Building the Kantorovich potential of six electrons on 9 sites of a triangular lattice

A finite lattice model has six electrons, at most two per site. Along two unit vectors at 60°, the sites are A (1,0), B (2,0), C (3,0), D (4,0), E (0,1), F (1,1), G (2,1), H (3,1), J (2,2):

   A B C D
  E F G H
       J

The Coulomb pair energy 60/r is rounded to w = 60, 35, 30, 23, 20, 17 at squared distances r² = 1, 3, 4, 7, 9, 13. A pair on one site has w = 180. The mean occupations are ρ = A 0.8, B 0.6, C 0.4, D 0.2, E 0.8, F 1.8, G 0.6, H 0.4, J 0.4. A plan is a mixture of configurations (lists of occupied sites) with these means, and V is the least mean repulsion of any plan. No quantum state with these occupations has less.

The pair energies are
    A   B   C   D   E   F   G   H   J
A 180  60  30  20  60  60  35  23  23
B     180  60  30  35  60  60  35  30
C         180  60  23  35  60  60  35
D             180  17  23  35  60  30
E                 180  60  30  20  23
F                     180  60  30  35
G                         180  60  60
H                             180  60
J                                 180

Given any potential u on the sites, call a configuration's repulsion minus its sum of u its net energy. If c is the lowest of the 1554 net energies, averaging gives V ≥ c + Σ u_i ρ_i. Start from the Hartree potential Σ_j w_ij ρ_j, rounded: u = A 391, B 384, C 299, D 206, E 369, F 537, G 383, H 277, J 270. The lowest is ACEFFG, with c = 848 − 391 − 299 − 369 − 537 − 537 − 383 = −1668, so V ≥ −1668 + 2414.4 = 746.4.

If every lowest configuration has at most k electrons in a set S, but ρ(S) > k, raising u on S by δ gains δ(ρ(S) − k), until a fuller configuration ties. Each step scans many sets for an S with a large gain. It lists the configurations that are lowest, then one that ties with them soonest and its present net energy. A site written twice counts double, and is raised by 2δ.
1. S = DJ has ρ = 0.6 but gets none from ACEFFG. ACEFFJ has 1 there, at 754 − 391 − 299 − 369 − 537 − 537 − 270 = −1649, so δ = 19. Now u = (391, 384, 299, 225, 369, 537, 383, 277, 289), c = −1668, V ≥ 757.8.
2. S = BCDFGHJ has ρ = 4.4 but gets 4 from ACEFFG, ACEFFJ. BEFFGJ has 5 there, at 848 − 384 − 369 − 537 − 537 − 383 − 289 = −1651, so δ = 17. Now u = (391, 401, 316, 242, 369, 554, 400, 294, 306), c = −1736, V ≥ 764.6.
3. S = ABCDH has ρ = 2.4 but gets at most 2 from ACEFFG, ACEFFJ, BEFFGJ. ABEFFH has 3 there, at 833 − 391 − 401 − 369 − 554 − 554 − 294 = −1730, so δ = 6. Now u = (397, 407, 322, 248, 369, 554, 400, 300, 306), c = −1748, V ≥ 767.
4. S = ABCDGHJ has ρ = 3.4 but gets 3 from ABEFFH, ACEFFG, ACEFFJ. ABCFFJ has 4 there, at 798 − 397 − 407 − 322 − 554 − 554 − 306 = −1742, so δ = 6. Now u = (403, 413, 328, 254, 369, 554, 406, 306, 312), c = −1766, V ≥ 769.4.
5. S = D has ρ = 0.2 but gets none from ABCFFJ, ABEFFH, ABEFGJ, ACEFFG, ACEFFJ. ABDFFJ has 1 there, at 729 − 403 − 413 − 254 − 554 − 554 − 312 = −1761, so δ = 5. Now u = (403, 413, 328, 259, 369, 554, 406, 306, 312), c = −1766, V ≥ 770.4.
6. S = BCDGH has ρ = 2.2 but gets at most 2 from ABCFFJ, ABDFFJ, ABEFFH, ABEFGJ, ACEFFG, ACEFFJ. ABDFFG has 3 there, at 826 − 403 − 413 − 259 − 554 − 554 − 406 = −1763, so δ = 3. Now u = (403, 416, 331, 262, 369, 554, 409, 309, 312), c = −1772, V ≥ 771.
7. S = CDEHJ has ρ = 2.2 but gets at most 2 from ABCFFJ, ABDFFG, ABDFFJ, ABEFFH, ABEFGH, ABEFGJ, ABFFGH, ACEFFG. BCEFFJ has 3 there, at 766 − 416 − 331 − 369 − 554 − 554 − 312 = −1770, so δ = 2. Now u = (403, 416, 333, 264, 371, 554, 409, 311, 314), c = −1776, V ≥ 771.4.
8. S = FGHJ has ρ = 3.2 but gets 3 from ABCFFJ, ABDFFJ, ABEFFH, ABEFGH, ABEFGJ, ACEFFG, BCEFFJ. BEFFGH has 4 there, at 840 − 416 − 371 − 554 − 554 − 409 − 311 = −1775, so δ = 1. Now u = (403, 416, 333, 264, 371, 555, 410, 312, 315), c = −1779, V ≥ 771.6.
9. S = ACDEFGHHJJ has ρ = 6.2 but gets 6 from ABCFFJ, ABDFFJ, ABEFFH, ABEFGH, ABEFGJ, ACEFFG, BCEFFJ, BEFFGH. ACEFFJ has 7 there, at 754 − 403 − 333 − 371 − 555 − 555 − 315 = −1778, so δ = 1. Now u = (404, 416, 334, 265, 372, 556, 411, 314, 317), c = −1785, V ≥ 771.8.

The lowest configurations can now be mixed into ρ, and such a plan attains the bound:
probability | configuration | repulsion | sum of u
0.2 | ABDFFJ | 729 | 2514
0.2 | ABEFGH | 688 | 2473
0.2 | ACEFFG | 848 | 2633
0.2 | ACEFFJ | 754 | 2539
0.2 | BEFFGH | 840 | 2625
Hence V = 0.2·729 + 0.2·688 + 0.2·848 + 0.2·754 + 0.2·840 = 771.8, which is 435.24 below the mean field, ½Σ_ij w_ij ρ_i ρ_j = 1207.04. Relative to that 435.24, the gap was 5.8% initially, 1.7% after step 2, 0.32% after step 5, 0.092% after step 7 and 0.046% after step 8.